Glauber dynamics of the Ising model with mixed couplings on the breathing pyrochlore lattice

Every site of the breathing pyrochlore lattice (each site has 3 up-tetrahedron bonds and 3 down-tetrahedron bonds) has a spin + or −. A configuration's weight has a factor 5/4 per up-tetrahedron bond with equal spins and 5/6 per down-tetrahedron bond with equal spins. At rate 1 each site is redrawn given the rest. Bound the generator's least nonzero decay rate Δ, for all large periodic systems whose sides are multiples of 6 cells.

All bounds and ranges are rounded outwards (lower limits down, upper ones up). The percentage width comes from the printed bounds.

Dobrushin's bound. A one-site difference between two coupled copies heals at rate 1. It spreads to a neighbour no faster than its influence, the total variation by which it changes that neighbour's law. So Δ ≥ 1 − Σ influence. Throughout, outside neighbours are treated as independent, even if shared or adjacent, which only adds cases. A site's law, as one neighbour (the partner) changes, with one row for each value of its odds:
other neighbours | odds +:− without the partner | P(+) if the partner is +, − | influence (decimals rounded up)
up-tetrahedron bond (largest only):
up-tetrahedron ++, down-tetrahedron +++ | 3125:3456 | 15625/29449, 625/1489 | 0.1109
up-tetrahedron ++, down-tetrahedron ++− | 125:96 | 625/1009, 25/49 | 0.1093
up-tetrahedron +−, down-tetrahedron +++ | 125:216 | 625/1489, 25/79 | 0.1033
up-tetrahedron +−, down-tetrahedron ++− | 5:6 | 25/49, 2/5 | 27/245
up-tetrahedron +−, down-tetrahedron +−− | 6:5 | 3/5, 24/49 | 27/245
up-tetrahedron +−, down-tetrahedron −−− | 216:125 | 54/79, 864/1489 | 0.1033
up-tetrahedron −−, down-tetrahedron +−− | 96:125 | 24/49, 384/1009 | 0.1093
up-tetrahedron −−, down-tetrahedron −−− | 3456:3125 | 864/1489, 13824/29449 | 0.1109
down-tetrahedron bond (largest only):
up-tetrahedron +++, down-tetrahedron ++ | 3125:2304 | 15625/29449, 625/1009 | 0.0889
up-tetrahedron ++−, down-tetrahedron ++ | 125:144 | 625/1489, 25/49 | 0.0905
up-tetrahedron ++−, down-tetrahedron +− | 5:4 | 25/49, 3/5 | 22/245
up-tetrahedron ++−, down-tetrahedron −− | 9:5 | 3/5, 54/79 | 33/395
up-tetrahedron +−−, down-tetrahedron ++ | 5:9 | 25/79, 2/5 | 33/395
up-tetrahedron +−−, down-tetrahedron +− | 4:5 | 2/5, 24/49 | 22/245
up-tetrahedron +−−, down-tetrahedron −− | 144:125 | 24/49, 864/1489 | 0.0905
up-tetrahedron −−−, down-tetrahedron −− | 2304:3125 | 384/1009, 13824/29449 | 0.0889
With the largest influences rounded up, 1 − (3·0.1109 + 3·0.0905) gives Δ ≥ 0.3958.

Pairs. Minus the generator is a sum H of projectors hₓ = 1 − (conditional average over site x), which commute unless adjacent, so H² ≥ H + Σ{h,h′} over bonds. Also {h,h′} ≥ −c(h + h′), with c the two sites' maximal correlation given the rest. The largest distinct values:
bond | their odds without each other | joint weights | c²
up-tetrahedron | 3125:3456, 3125:3456 | [[9765625,8640000], [8640000,11943936]] | 0.01228
down-tetrahedron | 125:144, 125:144 | [[15625,21600], [21600,20736]] | 0.00818
So the largest c on each bond equals the largest influence, and this gains nothing on Dobrushin.

Clusters. A semidefinite program shares the products in H² among the bonds and the connected sets of k sites, so that each set's Σb{h,h′} + Σah is ≥ 0 for every boundary. Then Δ ≥ 1 − Σa, summed over the sets that contain a site.
k | shapes | boundary cases | Δ ≥ (each a constant) | Δ ≥ (each a depends on the neighbours) | unknowns in the latter | seconds
2 | 2 | 156 | 0.396 | 0.414 | 48 | 0.2
3 | 3 | 1692 | 0.535 | 0.549 | 185 | 6
Without the positive products of non-neighbours, k = 3 gives 0.549.

Upper bound. Δ ≤ ⟨H²⟩/⟨H⟩ for any test function. Take Σεₓuₓ, with u = 1, −1 on +, − and ε having phases in multiples of π/3 whose differences have mean cosine 1 on up-tetrahedron bonds and −1/3 on down-tetrahedron bonds (averaging over the pattern's symmetric images gives every such bond that mean). With dₓ = hₓuₓ, the ratio is 1 + 2Σ_bonds Re(ε*ε′)⟨dd′⟩/Σ_sites |ε|²⟨d²⟩. Each average lies between its extremes over all boundary conditions of a surrounding patch:
patch | ⟨d²⟩ | ⟨dd′⟩ up-tetrahedron | ⟨dd′⟩ down-tetrahedron | Δ ≤
10 sites (0.03 s) | 0.918 to 0.941 | −0.101 to −0.096 | 0.0775 to 0.0809 | 0.612
14 sites (0.06 s) | 0.924 to 0.94 | −0.0999 to −0.0971 | 0.0779 to 0.0809 | 0.608
20 sites (1 s) | 0.931 to 0.938 | −0.0997 to −0.0981 | 0.0786 to 0.0808 | 0.603
Per cell, the last is 1 + (−12·0.0981 − 4·0.0786)/(4·0.938). So 0.549 ≤ Δ ≤ 0.603, a width of 9.0% of the upper bound.